At which order in the interaction does each density-matrix bound fail? Singlet difluorocarbene (CF₂) with F1–C–F2 at 135°, (10e, 8o)

The model geometry, chosen for the singlet, is C2v, with these bond lengths in Å: each C–F 1.29. Angle: F1–C–F2 105°. From there the angle F1–C–F2 is set to 135°. H is the Coulomb Hamiltonian of 10 electrons in the 8 active orbitals of a ¹A₁ CASSCF/cc-pVDZ solution, with 7 inner orbitals (4 a₁, 3 b₂) kept full. The orbitals listed are the canonical Hartree–Fock orbitals of this H. This finite model is defined by its integrals in double precision, and its lower bounds say nothing about the continuum.

Orbitals (C2v labels; main atomic weights):
1 (a₁): σ(C–F); F 2p 66%, C 2s 24%
2 (b₂): σ(C–F); F 2p 75%, C 2p 21%
3 (b₁): π(C–F); F 2p 85%, C 2p 15%
4 (a₂): nonbonding π; F 2p 100%
5 (a₁): on C; C 2p 44%, C 2s 38%
6 (b₁): π*(C–F); C 2p 80%, F 2p 14%
7 (a₁): σ*(C–F); C 2p 35%, C 2s 25%, F 2p 25%
8 (b₂): σ*(C–F); C 2p 56%, F 2p 18%, non-valence 16%

The determinant Φ with occupations |22222000⟩ lies at −236.6048 hartree. E is H's lowest singlet eigenvalue, in millihartree (mEh) from there, and −E will be called the correlation energy. Now let F be Φ's Fock operator and H(λ) = F + λ(H − F), with integrals again in double precision. E(λ) is its lowest singlet eigenvalue minus ⟨Φ|H(λ)|Φ⟩. How do the lower bounds on E(λ)/λ² depend on λ?

Energy bounds are rounded outwards (lower ones down, upper ones up). The gaps and percentages that follow come from the printed numbers.

⟨H⟩ is linear in the one- and two-electron density matrices (the moments), so its minimum under conditions that every state obeys is a lower bound, here certified in interval arithmetic. The minimizing moments are called the optimum. With annihilators a, occupations n = a†a and their total N, ⟨B†B⟩ ≥ 0 for any linear combination B of monomials aa (D), a†a† (Q) or a†a (G). For aaa (T1) or a†aa (T2), the three-electron terms cancel in ⟨B†B + BB†⟩ ≥ 0. The moments are spin-invariant, and obey the sum rules ⟨X(N − 10)⟩ = ⟨XS_z⟩ = 0 for X = 1 or a†a.

The orbital energies are −1076, −942, −771, −708, −403, 247, 547, 926 mEh. As λ → 0, E/λ² tends to the MP2 energy. In it, moving electrons i,j → a,b gives −c(x² + y² − xy)/Δ, with the repulsion integrals x = (i,a|j,b) and y = (i,b|j,a), the rise Δ in orbital energies, and c = 1, 2 or 4 orderings of the indices. The largest terms are:
1,2 → 7,8: (1,7|2,8) = 109 and (1,8|2,7) = 81, so −4×(109² + 81² − 109×81)/3491 = −11.0
2,4 → 6,7: (2,6|4,7) = 8 and (2,7|4,6) = 84, so −4×(8² + 84² − 8×84)/2444 = −10.6
1,3 → 6,7: (1,6|3,7) = 18 and (1,7|3,6) = 82, so −4×(18² + 82² − 18×82)/2641 = −8.4
2,3 → 6,8: (2,6|3,8) = 10 and (2,8|3,6) = 81, so −4×(10² + 81² − 10×81)/2886 = −8.1
1,1 → 7,7: (1,7|1,7) = 140, so −140²/3246 = −6.0
2,2 → 7,7: (2,7|2,7) = 121, so −121²/2978 = −4.9
4,4 → 6,6: (4,6|4,6) = 88, so −88²/1910 = −4.1
From unrounded integrals, all terms add up to −80.30 (uncertified).

Bounds on E/λ², from above by the numerically exact full-CI state Ψ, with each gap as a share of that correlation energy. Pauli caps each spin orbital at one electron, and – was not solved.
λ | weight of Φ | upper | D+Pauli | DQ | DG | DQG | DQG+T1 | DQG+T1+T2
1/32 | 0.99997 | −80.686 | −194784 (241310%) | −321 (298%) | −91.64 (14%) | −84.15 (4.3%) | −82.224 (1.9%) | –
1/16 | 0.99988 | −81.084 | −98647 (121560%) | −320 (295%) | −92.21 (14%) | −84.57 (4.3%) | −82.631 (1.9%) | –
1/8 | 0.9995 | −81.9253 | −50578 (61637%) | −319 (289%) | −93.48 (14%) | −85.48 (4.3%) | −83.507 (1.9%) | −81.9263 (0.0012%)
1/4 | 0.9979 | −83.7876 | −26583 (31627%) | −318 (280%) | −96.42 (15%) | −87.53 (4.5%) | −85.492 (2.0%) | −83.7934 (0.0069%)
1/2 | 0.9906 | −88.2923 | −14784 (16644%) | −324 (267%) | −103.83 (18%) | −92.65 (4.9%) | −90.47 (2.5%) | −88.3332 (0.046%)
1 | 0.947 | −101.175 | −8860 (8657%) | −384 (280%) | −128.3 (27%) | −108.41 (7.2%) | −105.56 (4.3%) | −101.567 (0.39%)
2 | 0.200 | −164.19 | −5127 (3023%) | −996 (507%) | −253.3 (54%) | −204.0 (24%) | −196.7 (20%) | −178.73 (8.9%)
−1/2 | 0.9929 | −76.0526 | −28084 (36827%) | −369 (385%) | −86.70 (14%) | −80.63 (6.0%) | −78.61 (3.4%) | −76.0751 (0.030%)
−1 | 0.969 | −75.5489 | −15655 (20622%) | −647 (756%) | −90.47 (20%) | −84.58 (12%) | −80.95 (7.1%) | −75.6946 (0.19%)
seconds at λ = 1 | – | – | 0.08 | 0.1 | 0.2 | 0.2 | 0.5 | 2.4

If a gap in E goes as λᵖ, then doubling λ multiplies the gap in E/λ² by 2ᵖ⁻².
conditions | λ | p
D+Pauli | 1/32 to 1/16 | 2 + log₂(98565.916/194703.314) = 1.0
DQ | 1/32 to 1/16 | 2 + log₂(238.916/240.314) = 2.0
DG | 1/32 to 1/16 | 2 + log₂(11.126/10.954) = 2.0
DQG | 1/32 to 1/16 | 2 + log₂(3.486/3.464) = 2.0
DQG+T1 | 1/32 to 1/16 | 2 + log₂(1.547/1.538) = 2.0
DQG+T1+T2 | 1/4 to 1/2 | 2 + log₂(0.0409/0.0058) = 4.8
To judge by these couplings: D+Pauli fails already at first order; DQ, DG, DQG and DQG+T1 get the second-order (MP2) term wrong; DQG+T1+T2 has an error that falls much faster than λ².

An eigenvalue is the least value of a condition's mean square over B with coefficients of norm 1. These are uncertified, like the moments below (– if above −10⁻⁵).
λ | 1/8 | 1/4 | 1/2 | 1 | 2 | −1/2 | −1
G at the DQ optimum | −0.0066 | −0.027 | −0.11 | −0.40 | −2.0 | −0.11 | −1.0
T1 at the DQG optimum | −0.00002 | −0.00010 | −0.00052 | −0.0035 | −0.046 | −0.00040 | −0.0027
T2 at the DQG optimum | −0.00003 | −0.00014 | −0.00067 | −0.0044 | −0.076 | −0.00085 | −0.0057

At λ = 1/4, the DQ optimum violates G, for example on orbitals 7, 8 [σ*(C–F)]. Take B₁ = a†₈↑a₇↓ and B₂ = a†₇↑a₈↓.
rounded mean of | Ψ | DQ
B₁†B₁ = n₇↓(1−n₈↑) = n₇↓ − n₇↓n₈↑ | 0.0006 | 0.0001
B₂†B₂ = (1−n₇↑)n₈↓ = n₈↓ − n₇↑n₈↓ | 0.0003 | −0.0005
B₁†B₂ = a†₇↓a₈↑a†₇↑a₈↓ = −a†₇↑a†₇↓a₈↓a₈↑ | −0.0002 | −0.0018
The last column's −0.0005 for B₂ is already impossible, and the cross term makes it worse. For B = B₁ + B₂, ⟨B†B⟩ = 0.0001 − 0.0005 − 2×0.0018 = −0.0040, against 0.0005 in Ψ.

At λ = 1/4, the DQG optimum violates T1, for example on orbitals 1, 2 [σ(C–F)], 5 [on C] and 8 [σ*(C–F)]. Take B₁ = a₈↑a₂↑a₁↑ and B₂ = a₈↑a₅↑a₂↑ (braces are anticommutators).
rounded mean of | Ψ | DQG
{B₁†, B₁} = n₁↑n₂↑n₈↑ + (1−n₁↑)(1−n₂↑)(1−n₈↑) = 1 − n₁↑ − n₂↑ − n₈↑ + n₁↑n₂↑ + n₁↑n₈↑ + n₂↑n₈↑ | 0.00012 | 0.00009
{B₂†, B₂} = n₂↑n₅↑n₈↑ + (1−n₂↑)(1−n₅↑)(1−n₈↑) | 0.00011 | 0.00000
{B₁†, B₂} = −[n₂↑n₈↑ − (1−n₂↑)(1−n₈↑)]a†₁↑a₅↑ = (1 − n₂↑ − n₈↑)a†₁↑a₅↑ | 0.00009 | 0.00010
In the last column B₂ has a mean square of about zero, which by Cauchy–Schwarz leaves no room for such a cross term. For B = B₁ − B₂, ⟨B†B + BB†⟩ = 0.00009 + 0.00000 − 2×0.00010 = −0.00011, against 0.00005 in Ψ.

At λ = 1/4, the DQG optimum violates T2, for example on orbitals 1, 2 [σ(C–F)], 4 [nonbonding π], 5 [on C], 6 [π*(C–F)] and 8 [σ*(C–F)]. Take B₁ = a†₄↑a₂↑a₁↑, B₂ = a†₄↑a₅↑a₂↑ and B₃ = a†₆↑a₈↑a₂↑.
rounded mean of | Ψ | DQG
{B₁†, B₁} = n₁↑n₂↑(1−n₄↑) + (1−n₁↑)(1−n₂↑)n₄↑ = n₄↑ + n₁↑n₂↑ − n₁↑n₄↑ − n₂↑n₄↑ | 0.000288 | 0.000311
{B₂†, B₂} = n₂↑(1−n₄↑)n₅↑ + (1−n₂↑)n₄↑(1−n₅↑) | 0.000280 | 0.000310
{B₃†, B₃} = n₂↑(1−n₆↑)n₈↑ + (1−n₂↑)n₆↑(1−n₈↑) | 0.000250 | 0.000128
{B₁†, B₂} = −[n₂↑(1−n₄↑) − (1−n₂↑)n₄↑]a†₁↑a₅↑ = −(n₂↑ − n₄↑)a†₁↑a₅↑ | 0.000022 | 0.000044
{B₁†, B₃} = −[n₂↑ + (1−n₂↑)]a†₁↑a†₆↑a₈↑a₄↑ = −a†₁↑a†₆↑a₈↑a₄↑ | 0.000121 | 0.000111
{B₂†, B₃} = [n₂↑ + (1−n₂↑)]a†₅↑a†₆↑a₈↑a₄↑ = a†₅↑a†₆↑a₈↑a₄↑ | −0.000152 | −0.000190
For B = B₁ − B₂ − 2B₃, the last column gives ⟨B†B + BB†⟩ = 0.000311 + 0.000310 + 4×0.000128 − 2×0.000044 − 4×0.000111 − 4×0.000190 = −0.000159, against 0.000432 in Ψ.

At λ = 2, the DQ optimum violates G, for example on orbitals 4 [nonbonding π] and 8 [σ*(C–F)]. For B = a†₄↑a₈↓, B†B = (1−n₄↑)n₈↓ = n₈↓ − n₄↑n₈↓ has the mean 0.031 in Ψ, but −0.651 in that optimum.

At λ = −1, the DG optimum violates Q, for example on orbitals 3 [π(C–F)] and 4 [nonbonding π]. Take B₁ = a†₄↑a†₄↓ and B₂ = a†₃↑a†₃↓.
rounded mean of | Ψ | DG
B₁†B₁ = (1−n₄↑)(1−n₄↓) = 1 − n₄↑ − n₄↓ + n₄↑n₄↓ | 0.0038 | 0.0066
B₂†B₂ = (1−n₃↑)(1−n₃↓) = 1 − n₃↑ − n₃↓ + n₃↑n₃↓ | 0.0031 | 0.0040
B₁†B₂ = a₄↓a₄↑a†₃↑a†₃↓ = a†₃↑a†₃↓a₄↓a₄↑ | 0.0034 | 0.0087
In the last column the cross term's size exceeds the Cauchy–Schwarz limit √(0.0066×0.0040) = 0.0051. For B = B₁ − B₂, ⟨B†B⟩ = 0.0066 + 0.0040 − 2×0.0087 = −0.0068, against 0.0001 in Ψ.

The DQ gap is 10 times the DG gap with repulsion (λ = 1), and 38 times it with attraction (λ = −1).